A rotating quantum dot: 5 spin-polarized electrons with angular momentum 11 at coupling 1

In the 2D continuum and in oscillator units, 5 spin-polarized electrons have H = Σ (pᵢ² + rᵢ²)/2 + Σ 1/rᵢⱼ, with ten pairs. Bound the lowest energy E with total angular momentum 11.

Final and intermediate bounds are rounded outwards (lower ones down, upper ones up), with their coefficients rounded in the safe direction. Gaps come from the printed bounds.

1. No repulsion. Angular momentum 11 takes at least 11 quanta, so E ≥ 11 + 5 = 16.

2. A tangent. 1/r is convex in r², so 1/r ≥ 3/(2d) − r²/(2d³) for any d > 0, which leaves a solvable oscillator. The sum of rᵢⱼ² is the particle number times the sum of squared distances from the centre of mass, so only the relative modes soften, to a frequency Ω. Here Ω² = 1 − 5/d³ and the constant is 15/d. The 11 quanta cost 1 each in the centre of mass and Ω < 1 otherwise, so with zero-point motion the oscillators give at least 1 + 15Ω. At and near the optimized d:
d = 2.6: Ω = √(1 − 5/2.6³) ≥ 0.8458 and E ≥ 1 + 15·0.8458 + 15/2.6 ≥ 19.456
d = 2.9: Ω = √(1 − 5/2.9³) ≥ 0.8916 and E ≥ 1 + 15·0.8916 + 15/2.9 ≥ 19.546
d = 3.6: Ω = √(1 − 5/3.6³) ≥ 0.9448 and E ≥ 1 + 15·0.9448 + 15/3.6 ≥ 19.338

3. A determinant. Fill the unit oscillator's orbitals, labelled by right and left circular quanta: (0,0) (1,0) (2,0) (3,0) (5,0) for all spins parallel. The pair distribution follows from the form factors ⟨a|e^(ik·r)|b⟩, quoted without e^(−x/2), where x = k²/2. Each mode contributes the Laguerre polynomial Lₙ(y) on the diagonal, and the squared modulus (m!/n!)y^(n−m)[Lₘ^(n−m)(y)]² between m < n quanta, with y = x/2. The squared form factors between different orbitals are x/2 for (0,0)(1,0); x²/8 for (0,0)(2,0); x³/48 for (0,0)(3,0); x⁵/3840 for (0,0)(5,0); x − x²/2 + x³/16 for (1,0)(2,0); 3x²/8 − x³/8 + x⁴/96 for (1,0)(3,0); 5x⁴/384 − x⁵/384 + x⁶/7680 for (1,0)(5,0); 3x/2 − 3x²/2 + x³/2 − x⁴/16 + x⁵/384 for (2,0)(3,0); 5x³/24 − 5x⁴/48 + 7x⁵/384 − x⁶/768 + x⁷/30720 for (2,0)(5,0); 5x²/4 − 5x³/4 + 15x⁴/32 − x⁵/12 + 23x⁶/3072 − x⁷/3072 + x⁸/184320 for (3,0)(5,0).
The diagonal form factors sum to 5 − 11x/2 + 7x²/4 − 11x³/48 + 5x⁴/384 − x⁵/3840, whose square is 25 − 55x + 191x²/4 − 517x³/24 + 1097x⁴/192 − 91x⁵/96 + 1163x⁶/11520 − 317x⁷/46080 + 71x⁸/245760 − x⁹/147456 + x¹⁰/14745600.
Exchange removes the sum of all squared moduli, 5 − 5x + 51x²/4 − 37x³/4 + 7x⁴/2 − 281x⁵/384 + 2081x⁶/23040 − 307x⁷/46080 + 71x⁸/245760 − x⁹/147456 + x¹⁰/14745600.
Halving the rest, Σ⟨e^(ik·rᵢⱼ)⟩ = (10 − 25x + 35x²/2 − 295x³/48 + 425x⁴/384 − 83x⁵/768 + 49x⁶/9216 − x⁷/9216)e^(−x). By Fourier transformation, xʲe^(−x) adds to ⟨rˢ⟩ the Gaussian's value times (−s/2)(1 − s/2)…(j − 1 − s/2).
In Σ⟨1/rᵢⱼ⟩ the powers of x count as 1, 1/2, 3/4, 15/8, … times √(π/2), which gives (10 − 25/2 + 105/8 − 1475/128 + 14875/2048 − 26145/8192 + 56595/65536 − 15015/131072)·√(π/2) ≤ 4.9158.
Its centre of mass isn't in the ground state, so the determinant is kept whole, with the oscillator energy 16, half of it kinetic.

4. The upper bound. Stretching that state by t gives ⟨H⟩ ≤ 8/t² + 8t² + 4.9158/t. At t = 1.07, E ≤ 20.741.

Result: 19.546 ≤ E ≤ 20.741. The gap is 25.2% of the trial energy's rise above step 1, 4.741.

The single tangent and the same determinant at other couplings, with gaps relative to the upper bound's rise above 16:
Coupling 0.2: 16.7257 ≤ 1 + 15·√(1 − 1/2.8³) + 3/2.8 ≤ E ≤ 8(1.015² + 1/1.015²) + 0.98316/1.015 ≤ 16.9758, a gap of 25.6%
Coupling 0.6: 18.1522 ≤ 1 + 15·√(1 − 3/2.84³) + 9/2.84 ≤ E ≤ 8(1.045² + 1/1.045²) + 2.94948/1.045 ≤ 18.8846, a gap of 25.4%
Coupling 1.5: 21.247 ≤ 1 + 15·√(1 − 7.5/3³) + 22.5/3 ≤ E ≤ 8(1.11² + 1/1.11²) + 7.3737/1.11 ≤ 22.993, a gap of 25.0%
Coupling 2.5: 24.524 ≤ 1 + 15·√(1 − 12.5/3.1³) + 37.5/3.1 ≤ E ≤ 8(1.17² + 1/1.17²) + 12.2895/1.17 ≤ 27.300, a gap of 24.6%
Coupling 5: 32.120 ≤ 1 + 15·√(1 − 25/3.46³) + 75/3.46 ≤ E ≤ 8(1.32² + 1/1.32²) + 24.579/1.32 ≤ 37.152, a gap of 23.8%

Second case. 5 electrons (4 up, 1 down) have H = Σ (pᵢ² + rᵢ²)/2 + Σ 1/rᵢⱼ, with ten pairs.

1. No repulsion. As in the last case.

2. A tangent. As in the last case.

3. A determinant. Fill the unit oscillator's orbitals, labelled by right and left circular quanta: (0,0) (1,0) (2,0) (3,0) for spin up; (5,0) for spin down. The squared form factors between different orbitals are x/2 for (0,0)(1,0); x²/8 for (0,0)(2,0); x³/48 for (0,0)(3,0); x − x²/2 + x³/16 for (1,0)(2,0); 3x²/8 − x³/8 + x⁴/96 for (1,0)(3,0); 3x/2 − 3x²/2 + x³/2 − x⁴/16 + x⁵/384 for (2,0)(3,0).
The diagonal form factors sum to 5 − 11x/2 + 7x²/4 − 11x³/48 + 5x⁴/384 − x⁵/3840, whose square is 25 − 55x + 191x²/4 − 517x³/24 + 1097x⁴/192 − 91x⁵/96 + 1163x⁶/11520 − 317x⁷/46080 + 71x⁸/245760 − x⁹/147456 + x¹⁰/14745600.
Exchange removes the sum of all squared moduli, 4 + 3x²/2 − x³/2 + 11x⁴/96 − x⁵/96 + x⁶/2304 (spin up) and 1 − 5x + 35x²/4 − 20x³/3 + 505x⁴/192 − 563x⁵/960 + 89x⁶/1152 − 7x⁷/1152 + 41x⁸/147456 − x⁹/147456 + x¹⁰/14745600 (spin down).
Halving the rest, Σ⟨e^(ik·rᵢⱼ)⟩ = (10 − 25x + 75x²/4 − 115x³/16 + 95x⁴/64 − 337x⁵/1920 + 67x⁶/5760 − 37x⁷/92160 + x⁸/184320)e^(−x).
In Σ⟨1/rᵢⱼ⟩ the powers of x count as 1, 1/2, 3/4, 15/8, … times √(π/2), which gives (10 − 25/2 + 225/16 − 1725/128 + 9975/1024 − 21231/4096 + 15477/8192 − 111111/262144 + 45045/1048576)·√(π/2) ≤ 5.2040.
Its centre of mass isn't in the ground state, so the determinant is kept whole, with the oscillator energy 16, half of it kinetic.

4. The upper bound. Stretching that state by t gives ⟨H⟩ ≤ 8/t² + 8t² + 5.204/t. At t = 1.08, E ≤ 21.009.

Result: 19.546 ≤ E ≤ 21.009. The gap is 29.2% of the trial energy's rise above step 1, 5.009.

The single tangent and the same determinant at other couplings, with gaps relative to the upper bound's rise above 16:
Coupling 0.2: 16.7257 ≤ 1 + 15·√(1 − 1/2.8³) + 3/2.8 ≤ E ≤ 8(1.016² + 1/1.016²) + 1.0408/1.016 ≤ 17.0325, a gap of 29.7%
Coupling 0.6: 18.1516 ≤ 1 + 15·√(1 − 3/2.8³) + 9/2.8 ≤ E ≤ 8(1.05² + 1/1.05²) + 3.1224/1.05 ≤ 19.0500, a gap of 29.5%
Coupling 1.5: 21.247 ≤ 1 + 15·√(1 − 7.5/3³) + 22.5/3 ≤ E ≤ 8(1.11² + 1/1.11²) + 7.806/1.11 ≤ 23.383, a gap of 28.9%
Coupling 2.5: 24.524 ≤ 1 + 15·√(1 − 12.5/3.1³) + 37.5/3.1 ≤ E ≤ 8(1.18² + 1/1.18²) + 13.01/1.18 ≤ 27.911, a gap of 28.4%
Coupling 5: 32.120 ≤ 1 + 15·√(1 − 25/3.46³) + 75/3.46 ≤ E ≤ 8(1.33² + 1/1.33²) + 26.02/1.33 ≤ 38.238, a gap of 27.5%

Those upper bounds use this case's own determinant. H doesn't involve spin, so every level of the more polarized first case also occurs here, and its upper bounds carry over. At coupling 1 that improves 21.009 to E ≤ 20.741.

Third case. 5 electrons (3 up, 2 down) have H = Σ (pᵢ² + rᵢ²)/2 + Σ 1/rᵢⱼ, with ten pairs.

1. No repulsion. As in the last case.

2. A tangent. As in the last case.

3. A determinant. Fill the unit oscillator's orbitals, labelled by right and left circular quanta: (0,0) (1,0) (2,0) for spin up; (3,0) (5,0) for spin down. The squared form factors between different orbitals are x/2 for (0,0)(1,0); x²/8 for (0,0)(2,0); x − x²/2 + x³/16 for (1,0)(2,0); 5x²/4 − 5x³/4 + 15x⁴/32 − x⁵/12 + 23x⁶/3072 − x⁷/3072 + x⁸/184320 for (3,0)(5,0).
The diagonal form factors sum to 5 − 11x/2 + 7x²/4 − 11x³/48 + 5x⁴/384 − x⁵/3840, whose square is 25 − 55x + 191x²/4 − 517x³/24 + 1097x⁴/192 − 91x⁵/96 + 1163x⁶/11520 − 317x⁷/46080 + 71x⁸/245760 − x⁹/147456 + x¹⁰/14745600.
Exchange removes the sum of all squared moduli, 3 + 3x²/4 − x³/8 + x⁴/64 (spin up) and 2 − 8x + 57x²/4 − 31x³/3 + 181x⁴/48 − 0.76875x⁵ + 427x⁶/4608 − 31x⁷/4608 + 71x⁸/245760 − x⁹/147456 + x¹⁰/14745600 (spin down).
Halving the rest, Σ⟨e^(ik·rᵢⱼ)⟩ = (10 − 47x/2 + 131x²/8 − 133x³/24 + 185x⁴/192 − 43x⁵/480 + 191x⁶/46080 − 7x⁷/92160)e^(−x).
In Σ⟨1/rᵢⱼ⟩ the powers of x count as 1, 1/2, 3/4, 15/8, … times √(π/2), which gives (10 − 47/4 + 393/32 − 665/64 + 6475/1024 − 2709/1024 + 44121/65536 − 21021/262144)·√(π/2) ≤ 5.5289.
Its centre of mass isn't in the ground state, so the determinant is kept whole, with the oscillator energy 16, half of it kinetic.

4. The upper bound. Stretching that state by t gives ⟨H⟩ ≤ 8/t² + 8t² + 5.5289/t. At t = 1.08, E ≤ 21.310.

Result: 19.546 ≤ E ≤ 21.310. The gap is 33.2% of the trial energy's rise above step 1, 5.31.

The single tangent and the same determinant at other couplings, with gaps relative to the upper bound's rise above 16:
Coupling 0.2: 16.7257 ≤ 1 + 15·√(1 − 1/2.8³) + 3/2.8 ≤ E ≤ 8(1.017² + 1/1.017²) + 1.10578/1.017 ≤ 17.0964, a gap of 33.8%
Coupling 0.6: 18.1516 ≤ 1 + 15·√(1 − 3/2.8³) + 9/2.8 ≤ E ≤ 8(1.05² + 1/1.05²) + 3.31734/1.05 ≤ 19.2357, a gap of 33.5%
Coupling 1.5: 21.247 ≤ 1 + 15·√(1 − 7.5/3³) + 22.5/3 ≤ E ≤ 8(1.12² + 1/1.12²) + 8.29335/1.12 ≤ 23.818, a gap of 32.9%
Coupling 2.5: 24.524 ≤ 1 + 15·√(1 − 12.5/3.1³) + 37.5/3.1 ≤ E ≤ 8(1.2² + 1/1.2²) + 13.82225/1.2 ≤ 28.595, a gap of 32.3%
Coupling 5: 32.120 ≤ 1 + 15·√(1 − 25/3.46³) + 75/3.46 ≤ E ≤ 8(1.35² + 1/1.35²) + 27.6445/1.35 ≤ 39.447, a gap of 31.2%

Those upper bounds use this case's own determinant. H doesn't involve spin, so every level of the more polarized first case also occurs here, and its upper bounds carry over. At coupling 1 that improves 21.310 to E ≤ 20.741.